A ground-state bootstrap for a spin-½ chain with XYY and Z terms

Each site n ∈ ℤ has a spin ½, with Pauli matrices Xₙ, Yₙ, Zₙ, and

H = Σₙ [XₙYₙ₊₁Yₙ₊₂ − Zₙ].

Without a trial state, bound ⟨XₙYₙ₊₁Yₙ₊₂⟩ and the energy per site, e, in every translation-invariant ground state.

Bounds are rounded outwards (lower ones down, upper ones up). Widths and percentages come from the printed bounds.

A ground state is stationary and no local operator A can lower its energy, so ⟨[H, A]⟩ = 0 and ⟨A†[H, A]⟩ ≥ 0. Here

[H, Xₙ] = 2i(−Yₙ − Xₙ₋₂Yₙ₋₁Zₙ − Xₙ₋₁ZₙYₙ₊₁),
[H, Yₙ] = 2i(Xₙ + ZₙYₙ₊₁Yₙ₊₂),
[H, Zₙ] = 2i(Xₙ₋₂Yₙ₋₁Xₙ + Xₙ₋₁XₙYₙ₊₁ − YₙYₙ₊₁Yₙ₊₂).

A semidefinite program over locally translation-invariant density matrices on four spins gives only ⟨XₙYₙ₊₁Yₙ₊₂⟩ ≥ −0.708. Each line adds one equation, or the real part of one inequality, rescaled and with its strings translated to the origin. It was picked for its gain and brevity, from up to 12 violated ones tried at that step. Its value at the previous optimum and the program's new bound follow. Any last steps that gained almost nothing are left out.
- A = X₁X₂ + 2iY₁X₂ − Y₁Y₂: ⟨8Z₁ − 4Z₁Z₂ − 4X₁Y₂Y₃ − Y₁X₂Y₃⟩ ≥ 4 (was 2.83), and now ⟨XₙYₙ₊₁Yₙ₊₂⟩ ≥ −0.699.

Starting afresh from ⟨XₙYₙ₊₁Yₙ₊₂⟩ ≤ 0.708:
- A = X₁ + iY₁: ⟨2Z₁ − 3X₁Y₂Y₃⟩ ≥ 2 (was −2.12), and now ⟨XₙYₙ₊₁Yₙ₊₂⟩ ≤ 0.001.
- A = Y₁X₂X₃: ⟨X₁X₂X₃ − Y₁X₂Y₃ − Y₁Y₂X₃ − Z₁Z₂Z₃ − X₁Z₃X₄ − Y₁Z₃Y₄⟩ = 0 (was −1.00), and now ⟨XₙYₙ₊₁Yₙ₊₂⟩ ≤ −0.086.
- A = 2X₁ + iY₁ + iY₁Z₂: ⟨2Z₁ + 2Z₁Z₂ − 4X₁X₂X₃ − 11X₁Y₂Y₃⟩ ≥ 4 (was 3.69), and now ⟨XₙYₙ₊₁Yₙ₊₂⟩ ≤ −0.097.
- A = Y₁Z₃X₄: ⟨X₁Z₃X₄ − Y₁Z₃Y₄⟩ = 0 (was −0.22), and now ⟨XₙYₙ₊₁Yₙ₊₂⟩ ≤ −0.100.

Starting afresh from e ≤ 1.167:
- A = X₁X₂ + 2iY₁X₂ − Y₁Y₂: ⟨8Z₁ − 4Z₁Z₂ − 4X₁Y₂Y₃ − Y₁X₂Y₃⟩ ≥ 4 (was −11.77), and now e ≤ 0.001.
- A = 2X₂ + 2iY₂ + Z₁X₂: ⟨5Z₁ + 4Z₁Z₂ − 13X₁Y₂Y₃⟩ ≥ 8 (was −4.00), and now e ≤ −0.716.

The state may be averaged over complex conjugation and over the Pauli strings that commute with H, which settles many equations. With the remaining ones that fit the window (for single strings A within it), and the inequalities of all A on k adjacent spins, the bounds are as follows. Widths are those of e, relative to the estimate |e| ≈ 1.14867 from the trial state below.

spins | k | equations | ⟨XₙYₙ₊₁Yₙ₊₂⟩ | e | width / |e| | time
3 | 1 | 0 | −1 to 0.001 | −1.415 to −0.632 | 68% | 0.04 s
4 | 2 | 2 | −0.673 to −0.151 | −1.165 to −0.825 | 30% | 0.06 s
5 | 3 | 11 | −0.316 to −0.243 | −1.1548 to −1.066 | 7.7% | 0.2 s
6 | 4 | 33 | −0.289 to −0.258 | −1.1548 to −1.1454 | 0.82% | 5 s

A matrix-product state of bond dimension 32 has ⟨XₙYₙ₊₁Yₙ₊₂⟩ = −0.2689 and proves e ≤ −1.14867. On six spins:

conditions | ⟨XₙYₙ₊₁Yₙ₊₂⟩
equations only | −0.514 to 0.514
equations, k = 1 | −0.461 to −0.141
equations, k = 2 | −0.398 to −0.191
equations, k = 3 | −0.308 to −0.247
equations, k = 4 | −0.289 to −0.258
e ≤ −1.14867 only | −0.339 to −0.236
equations, k = 4, e ≤ −1.14867 | −0.289 to −0.267

The interval from commutators, of width 0.031, is 3.3 times narrower than the one from the trial energy, of width 0.103. On six spins positivity alone gives e ≥ −1.1548, and commutators add nothing to these digits. Without a trial state, the best bounds are −0.289 ≤ ⟨XₙYₙ₊₁Yₙ₊₂⟩ ≤ −0.258 and −1.1548 ≤ e ≤ −1.1454. They come from the first table's row for six spins. The programs' certificates are not printed.